Casimir inequalities for a spin-(½, 1, 1, ½, 1) Heisenberg strip with five sites, two triangles and one hexagon per cell

Each cell n ∈ ℤ has spins aₙ, bₙ, cₙ, dₙ and fₙ of lengths ½, 1, 1, ½ and 1 (ħ = 1), and

H = Σₙ [aₙ·bₙ + aₙ·cₙ + 2 (aₙ·dₙ + dₙ·aₙ₊₁ + cₙ·dₙ + dₙ·bₙ₊₁) + bₙ·fₙ + fₙ·cₙ₊₁].

Bound the ground-state energy per cell, e, in exact rationals by adding angular momenta.

Bounds and percentage ranges are rounded outwards (lower ends down, upper ends up), but a fraction's decimal after ≈ is rounded to the nearest. The gap and percentages come from the printed bounds.

Averaged over n, let x = ⟨aₙ·bₙ + aₙ·cₙ⟩/2, y = ⟨aₙ·dₙ + dₙ·aₙ₊₁⟩/2, z = ⟨bₙ·fₙ + fₙ·cₙ₊₁⟩/2 and u = ⟨cₙ·dₙ + dₙ·bₙ₊₁⟩/2, so that e = 2x + 4y + 2z + 4u. A block here is two groups of spins, with one coupling inside each and one between them. The pairs in a group of total length A add up to [A(A + 1) − Σs(s + 1)]/2, and groups of lengths A ≥ B have a scalar product in [−B(A + 1), AB]. A block's lowest level, averaged over its images under the lattice's symmetries, is a linear inequality on the means, and a linear program combines these.

Single bonds give x ≥ −1, y ≥ −3/4, z ≥ −2 and u ≥ −1, so e ≥ −2 − 3 − 4 − 4 = −13.

Blocks of three spins:
- With a₁ + d₁ of length 0 or 1, c₁·(a₁ + d₁) + 2 a₁·d₁ is at least 0 − 3/2 = −3/2 or −2 + 1/2 = −3/2, so x + 2y + u ≥ −3/2 (the last optimum had −7/2).
- f₁·(b₁ + c₂) ≥ −1×(2 + 1), so z ≥ −3/2 (was −2).
- d₁·(c₁ + b₂) ≥ −½×(2 + 1), so u ≥ −3/4 (was −1).
Then e = 2(x + 2y + u) + 2z + 2u ≥ −3 − 3 − 3/2 = −15/2 = −7.5. An optimal point is x = −3/4, y = 0, z = −3/2, u = −3/4. Such blocks of four, five or six gain nothing in x, y, z and u alone.

Bring in the uncoupled p = ⟨aₙ·bₙ₊₁ + cₙ·aₙ₊₁⟩/2, q = ⟨cₙ·bₙ₊₁⟩ and r = ⟨aₙ·aₙ₊₁⟩, which must cancel in the end:
- a₁·(b₁ + c₁) ≥ −½×(2 + 1), so x ≥ −3/4.
- With a₁ + c₁ + a₂ + b₂ of length 0, 1, 2 or 3, 4 d₁·(a₁ + c₁ + a₂ + b₂) + a₁·c₁ + a₁·a₂ + a₁·b₂ + c₁·a₂ + c₁·b₂ + a₂·b₂ is at least 0 − 11/4 = −11/4, −4 − 7/4 = −23/4, −6 + 1/4 = −23/4 or −8 + 13/4 = −19/4, so 2x + 8y + 8u + 2p + q + r ≥ −23/4.
- With a₁ + c₁ and a₂ + b₂ of lengths (½, ½), (½, 3/2), (3/2, ½) or (3/2, 3/2), −3 (a₁ + c₁)·(a₂ + b₂) + a₁·c₁ + 3 a₂·b₂ is at least −3/4 − 1 − 3 = −19/4, −9/4 − 1 + 3/2 = −7/4, −9/4 + 1/2 − 3 = −19/4 or −27/4 + 1/2 + 3/2 = −19/4, so 4x − 6p − 3q − 3r ≥ −19/4.
Then e = (1/3)x + (1/2)(2x + 8y + 8u + 2p + q + r) + (1/6)(4x − 6p − 3q − 3r) + 2z ≥ −1/4 − 23/8 − 19/24 − 3 = −83/12 ≈ −6.9167. An optimal point is x = −3/4, y = −17/192, z = −3/2, u = −33/64, p = 1/2, q = −1/6, r = −1/4.

All two-group blocks of up to six among seven consecutive spins (ordered a₁, b₁, c₁, d₁, f₁, a₂, …), with 20 unknowns, give e ≥ −48/7 ≈ −6.8571 from 5 inequalities, a separate certificate that is not printed. The uncoupled p, q and r were picked with hindsight, by trying subsets of the means in this program's certificate.

From above, take products of blocks in which two groups at full length are coupled to their least total spin. The projection theorem gives the moments, and a bond between blocks has their product. Periods of 1 and 2 cells were searched.
- Single spins, repeated every cell: point a₁, d₁, f₁ up and b₁, c₁ down. Then x = −1/2, y = 1/4, z = −1 and u = −1/2, so e ≤ −4.
- Pairs, repeated every cell: couple b₁ with a₁ to total spin ½, pointing up, so that ⟨a₁·b₁⟩ = −1, ⟨bᶻ₁⟩ = 2/3 and ⟨aᶻ₁⟩ = −1/6; likewise c₁ with d₁, pointing up; point f₁ down. Then x = (−1 − 1/9)/2 = −5/9, y = 1/36, z = −2/3 and u = (−1 − 1/9)/2 = −5/9, so e ≤ −41/9 ≈ −4.5556.
- Up to five spins, repeated every cell: couple a₁ + f₁ + d₂ (spin 2) with b₁ + c₂ (spin 2) to a singlet, so that, for example, ⟨b₁·f₁⟩ = −3/2 and ⟨a₁·b₁⟩ = −3/4. Then x = (−3/4 + 0)/2 = −3/8, y = 0, z = −3/2 and u = (−3/4 + 0)/2 = −3/8, so e ≤ −21/4 = −5.25.

Numerically, locally translation-invariant density matrices on 9 spins certify e ≥ −6.631 (3 s for the best cluster tried), and a matrix-product state of bond dimension 32 certifies e ≤ −6.205 (2 s). The gap between the rational bounds −48/7 (from all two-group blocks) and −21/4 is 1.61, about 26% of |e| ≈ 6.205. By the numerical bounds, the rational lower bound's own error is 14 to 41% of that gap.

The matrix-product state has x = −0.5345, y = 0.0759, z = −1.3611, u = −0.6794, p = −0.2077, q = 0.6722 and r = 0.1587 (uncertified). Its excess over −83/12, which includes its own error, is the sum of each inequality's slack times its multiplier:

inequality | slack | multiplier | product
x ≥ −3/4 | 0.2155 | 1/3 | 0.0718
2x + 8y + 8u + 2p + q + r ≥ −23/4 | 0.2685 | 1/2 | 0.1343
4x − 6p − 3q − 3r ≥ −19/4 | 1.3655 | 1/6 | 0.2276
z ≥ −3/2 | 0.1389 | 2 | 0.2778

These products, from the rounded means, add up to 0.7115.

With coupling J on the y and u bonds, e = 2x + 2Jy + 2z + 2Ju. Keep to coupled pairs. Other blocks then matter too:
- d₁·(c₁ + a₂ + b₂) ≥ −½×(5/2 + 1), so y + 2u ≥ −7/4.
- d₁·(a₁ + c₁ + a₂ + b₂) ≥ −½×(3 + 1), so y + u ≥ −1.

J | optimal x, y, z, u | e ≥
0 to 2 | −3/4, 0, −3/2, −3/4 | −9/2 − (3/2)J
2 to 4 | −1/4, −1/4, −3/2, −3/4 | −7/2 − 2J